Particular solutions in a convex quadrilateral

The vertices are A(0, 0), B(1, 0), C(3, 2) and D(0, 2), anticlockwise. Enclose the lowest eigenvalues of the continuum −∇² with hard walls.

Bounds are rounded outwards (lower ones down, upper ones up), and the relative error ε is rounded up.

In polar coordinates about a corner, with θ = 0 on the next side and continuous across the polygon, write [ν] = J_ν(2.37r) sin νθ. If ν is a multiple of 180°/angle, this vanishes on both adjacent sides. The sum u of the terms below solves −∇²u = 2.37²u exactly, and is fitted to be small on the walls. Every fit starts from an accurate finite-element estimate of the level.

corner | angle | terms | r, θ at (1, 1.2) | value there
A | 90° | −1.04[2] + 0.54[4] − 0.97[6] | 1.562, 50.2° | −0.455
B | 135° | 1.5[4/3] + 1.16[8/3] − 1.35[4] − 0.5[16/3] | 1.200, 45.0° | 0.991
C | 45° | −0.02[4] | 2.154, 21.8° | −0.008
D | 90° | 1[2] + 0.26[4] − 1.01[6] | 1.281, 51.3° | 0.469

side | u at its midpoint, corner by corner | proved bound on its size along the side
AB | −1×10⁻⁶ + 0.0035 ≈ 0.0035 | 0.0041
BC | 0.1967 − 0.2016 = −0.0049 | 0.014
CD | 0.272 − 0.291 = −0.019 | 0.024
DA | 0.0029 − 0.0005 = 0.0024 | 0.014

On the disc of radius 0.8 about (1, 1.2), the angular mean of u is 0.997 J₀(2.37r), whose square integrates to 0.997²π×0.8²(J₀² + J₁²), with J₀ = 0.284 and J₁ = 0.581 at the rim. So ‖u‖ ≥ 0.914. Then ε = (wall maximum)√area/‖u‖ ≤ 0.024√4/0.914 ≤ 0.053, and Moler–Payne puts a level between 2.37²/(1 ± ε), in [5.33, 5.94]. It is λ₁, since finite elements prove λ₂ ≥ 11.5. Longer sums, with the wavenumber refitted, give:

terms | relative error ε | lower | upper | time
16 | 0.0042 | 5.590 | 5.638 | 70 ms
24 | 0.00011 | 5.6138 | 5.6151 | 0.1 s
32 | 2.7×10⁻⁶ | 5.614425 | 5.614457 | 0.2 s
40 | 2.4×10⁻⁷ | 5.6144396 | 5.6144424 | 0.2 s

With one corner left out and all 32 terms placed at the others, ε is 0.012 without B (ν = 4/3), 4.6×10⁻⁵ without C (ν = 4), 3.5×10⁻⁶ without A (ν = 2) and 3.1×10⁻⁶ without D (ν = 2).

Higher levels are enclosed in the same way, and numbered by finite-element bounds on their neighbours.

level | the one before ≤ | the next ≥ | ε, 40 terms | enclosure
2 | 5.62 | 14.8 | 4.5×10⁻⁶ | 11.66343 to 11.66354
3 | 11.7 | 19.3 | 2.5×10⁻⁵ | 15.07227 to 15.07303
4 | 15.1 | 24.5 | 1.3×10⁻⁶ | 19.662698 to 19.662750